The bottom of a frustrated band on an infinite decorated chain of four sites per cell

The operator cᵢ† puts a particle on site i. H is the sum of h over all shifts of the site numbers by multiples of 4. Enclose the lowest one-particle energy E₀ for
  (a) h = (−c₁†c₂ − c₂†c₃ − c₂†c₄ − c₂†c₆ + c₃†c₈ + c₄†c₆ − c₄†c₈ + h.c.) − c₁†c₁ + 2c₂†c₂ + 2c₃†c₃ + 2c₄†c₄
  (b) h = (c₁†c₂ − 2c₂†c₃ + c₂†c₄ − 2c₂†c₆ − c₃†c₈ − 2c₄†c₆ − c₄†c₈ + h.c.) − c₁†c₁ + 2c₂†c₂ + 2c₃†c₃ + c₄†c₄
  (c) h = (c₁†c₂ + c₂†c₃ − c₂†c₄ + c₂†c₆ + c₃†c₈ − c₄†c₆ − c₄†c₈ + h.c.) − c₂†c₂ − c₃†c₃
  (d) h = (c₁†c₂ + c₂†c₃ + c₂†c₄ − c₂†c₆ + c₃†c₈ + 2c₄†c₆ + 2c₄†c₈ + h.c.) + c₁†c₁ − c₂†c₂ − c₃†c₃ − c₄†c₄

Bounds are rounded outwards (lower ones down, upper ones up). Percentages come from the rounded numbers as printed.

(a) For amplitudes that gain a phase z = exp(ik) per cell, H becomes
  [−1, −1, 0, 0]
  [−1, 2 − z − z⁻¹, −1, −1 + z⁻¹]
  [0, −1, 2, z]
  [0, −1 + z, z⁻¹, 2 − z − z⁻¹]
Making every hopping negative can only lower E₀, as replacing ψ by |ψ| shows. The least ratio Hψ/ψ of any positive ψ is then a lower bound (Barta). With all hoppings negative and z = 1, (5, 9, 4, 8) goes to (−14, −25, −9, −22), so E₀ ≥ −14/5 = −2.8.

With the true signs, and x = cos k in [−1, 1], the leading minors of H + 1.8 are
  0.8
  −1.6x + 2.04 ≥ 0.44, least at x = 1
  −6.08x + 6.952 ≥ 0.872, least at x = 1
  8.96x² − 27.728x + 19.8976 ≥ 1.1296, least at x = 1
The last is never negative and the others are positive, so by Sylvester's criterion E₀ ≥ −1.8. But det(H + 1.7) = 7.56x² − 21.552x + 13.8071 is −0.1849 at x = 1, so a level lies below −1.7.

Hence −1.8 ≤ E₀ ≤ −1.7, a gap of 3.4% of the upper bound's depth below the spectrum's mean (at 5/4). Numerically (uncertified) E₀ ≈ −1.7159, so the lower bound has 84% of the slack.

(b) Now H(z) is
  [−1, 1, 0, 0]
  [1, 2 − 2z − 2z⁻¹, −2, 1 − 2z⁻¹]
  [0, −2, 2, −z]
  [0, 1 − 2z, −z⁻¹, 1 − z − z⁻¹]
With all hoppings negative and z = 1, (2, 8, 3, 6) goes to (−10, −42, −16, −33), so E₀ ≥ −11/2 = −5.5.

With the true signs, the leading minors of H + 3.8 are
  2.8
  −11.2x + 15.24 ≥ 4.04, least at x = 1
  −64.96x + 77.192 ≥ 12.232, least at x = 1
  85.12x² − 378.832x + 296.4816 ≥ 2.7696, least at x = 1
So E₀ ≥ −3.8. But det(H + 3.7) = 79.92x² − 348.618x + 265.0081 is −3.6899 at x = 1, so a level lies below −3.7.

Hence −3.8 ≤ E₀ ≤ −3.7, a gap of 2.1% of the upper bound's depth below the spectrum's mean (at 1). Numerically E₀ ≈ −3.7591, so the upper bound has 59% of the slack.

(c) Now H(z) is
  [0, 1, 0, 0]
  [1, −1 + z + z⁻¹, 1, −1 − z⁻¹]
  [0, 1, −1, z]
  [0, −1 − z, z⁻¹, −z − z⁻¹]
With all hoppings negative and z = 1, (2, 9, 4, 7) goes to (−9, −47, −20, −36), so E₀ ≥ −47/9 ≥ −5.23.

With the true signs, the leading minors of H + 3.8 are
  3.8
  7.6x + 9.64 ≥ 2.04, least at x = −1
  21.28x + 23.192 ≥ 1.912, least at x = −1
  −57.76x² − 2x + 64.8096 ≥ 5.0496, least at x = 1
So E₀ ≥ −3.8. But det(H + 3.7) = −54.76x² − 2x + 54.5501 is −2.2099 at x = 1, so a level lies below −3.7.

Hence −3.8 ≤ E₀ ≤ −3.7, a gap of 3.1% of the upper bound's depth below the spectrum's mean (at −1/2). Numerically E₀ ≈ −3.7321, so the lower bound has 68% of the slack.

(d) Now H(z) is
  [1, 1, 0, 0]
  [1, −1 − z − z⁻¹, 1, 1 + 2z⁻¹]
  [0, 1, −1, z]
  [0, 1 + 2z, z⁻¹, −1 + 2z + 2z⁻¹]
With all hoppings negative and z = 1, (1, 6, 3, 8) goes to (−5, −46, −17, −61), so E₀ ≥ −23/3 ≥ −7.67.

With the true signs, the leading minors of H + 5.4 are
  6.4
  −12.8x + 27.16 ≥ 14.36, least at x = 1
  −56.32x + 113.104 ≥ 56.784, least at x = 1
  −174.08x² + 117.568x + 304.0976 ≥ 12.4496, least at x = −1
So E₀ ≥ −5.4. But det(H + 5.3) = −166.32x² + 107.414x + 268.5741 is −5.1599 at x = −1, so a level lies below −5.3.

Hence −5.4 ≤ E₀ ≤ −5.3, a gap of 2.1% of the upper bound's depth below the spectrum's mean (at −1/2). Numerically E₀ ≈ −5.3305, so the lower bound has 70% of the slack.